Ground-state energy in 10 dimensions of matter with the exponential repulsion exp(−10r)

Identical classical particles lie in 10 dimensions at mean density 1, with the pair energy v(r) = exp(−10r). Bound e₀, the infimum of the energy per particle e over all periodic configurations, with any cell and any number of particles in it.

Bounds are rounded outwards (lower ones down, upper ones up). Gaps come from the printed bounds.

The potential is a mixture of Gaussians, v = ∫ exp(−τr²) dμ with dμ = 5 exp(−25/τ) dτ/√(πτ³). Each is positive and has a positive transform, so it contributes at least the larger of 0 and [(π/τ)⁵ − 1]/2. So split v at τ = π into the narrow part s and the wide part w, with ŵ(k) = ∫₀^π (π/τ)⁵ exp(−π²k²/τ) dμ. Poisson summation gives
e = b + ½ Σ n s(r) + ½ Σ m ŵ(k),
where n is the mean number of partners at distance r, m ≥ 0 is the Bragg intensity at |k| > 0 (1 for each reciprocal vector of a lattice), and transforms use exp(−2πik·x). Both sums are nonnegative, as in Onsager's argument, so e₀ ≥ b = [ŵ(0) − w(0)]/2 ≈ (0.000133533 − 0.000066234)/2, which rounds down to 0.000033649.

Crystals, with both sums taken over all shells and their tails bounded:
crystal | first two r (n) | ½ Σ n s | first two k (m) | ½ Σ m ŵ | e, at most
D₁₀⁺ | 1.414 (180), 1.581 (512) | 0.0000571444 | 1.414 (180), 1.581 (512) | 0.0000142769 | 0.00010508
D₁₀ | 1.32 (180), 1.866 (3380) | 0.00012162 | 1.072 (20), 1.516 (180) | 0.00002647 | 0.00018174
A₁₀ | 1.254 (110), 1.774 (1980) | 0.00015515 | 1.075 (22), 1.442 (110) | 0.00002894 | 0.00021774
D₁₀* | 1.072 (20), 1.516 (180) | 0.00021584 | 1.32 (180), 1.866 (3380) | 0.00002381 | 0.00027330
A₁₀* | 1.075 (22), 1.442 (110) | 0.0002341974 | 1.254 (110), 1.774 (1980) | 0.0000268932 | 0.00029475
ℤ¹⁰ | 1 (20), 1.414 (180) | 0.00045917 | 1 (20), 1.414 (180) | 0.00004508 | 0.00053790

The sums can't both be small. For any radial Schwartz function g, Σ n g(r) − Σ m ĝ(k) = ĝ(0) − g(0), so g ≤ s and ĝ ≥ −ŵ give Cohn and Kumar's bound e₀ ≥ b + [ĝ(0) − g(0)]/2. One shell, the same in r and k, satisfies this identity for every cubic in x = πr² times e⁻ˣ if 2x² − 21x + 42 = 0 and n = m = eˣ/((2/5)x − 1). The larger root is x = 7.812, so r = 1.5769 and n = 1162. A cubic can thus gain at most (1162/2)(6.597×10⁻⁸ + 1.945×10⁻⁸), which rounds up to 4.97×10⁻⁵. With x = πr² and y = πk², the transform takes x, x², x³ times e⁻ˣ to 5 − y, 30 − 12y + y², 210 − 126y + 21y² − y³ times e⁻ʸ. So
g = (3.16×10⁻⁵ + (8.9×10⁻⁶)x + (8.65×10⁻⁶)x² − (9.81×10⁻⁷)x³) e⁻ˣ has
ĝ = (0.00012959 + (1.0906×10⁻⁵)y − (1.1951×10⁻⁵)y² + (9.81×10⁻⁷)y³) e⁻ʸ.
Interval arithmetic proves both inequalities for this pair, which gains 4.8995×10⁻⁵: e₀ ≥ 0.000082.

Optimized polynomials, verified in the same way. Gaps are relative to the upper bound. The shells (uncertified) are the first with a weight over 0.001 in the relaxed optimum, the cheapest n, m ≥ 0 that obey Poisson's formula to that degree. No configuration need have them.
degree | r (n) | k (m) | lower bound | gap | seconds
3 | 1.577 (1162) | 1.577 (1162) | 0.0000832 | 21% | 0.08
7 | 1.521 (723), 2.152 (1.64×10⁴) | 1.521 (723), 2.153 (1.64×10⁴) | 0.0000933 | 11% | 0.1
11 | 1.509 (649), 2.086 (10338) | 1.509 (649), 2.086 (10338) | 0.00009559 | 9.0% | 0.1
19 | 1.505 (626), 2.062 (8640) | 1.505 (626), 2.062 (8640) | 0.00009629 | 8.4% | 0.2
31 | 1.505 (624), 2.06 (8465) | 1.504 (624), 2.06 (8465) | 0.00009634 | 8.3% | 0.3
So 0.00009634 ≤ e₀ ≤ 0.00010508.

On the D₁₀⁺ crystal, the slack n (s − g)/2 or m (ŵ + ĝ)/2 of the last g is shared as 41.6% at r = 1.414, 16.5% at r = 1.581, 2.1% at r = 2, 23.3% at k = 1.414, 11.3% at k = 1.581, 1.8% at k = 2 and 3.4% farther out.

With the g of degree 31, Σ n (s − g) is at most twice the gap of 8.74×10⁻⁶ in any configuration at least as good as the best crystal here. For r ≤ 1.2, s − g ≥ 2.6×10⁻⁶, so a particle averages at most 6.8 partners there, where an ideal gas has 16.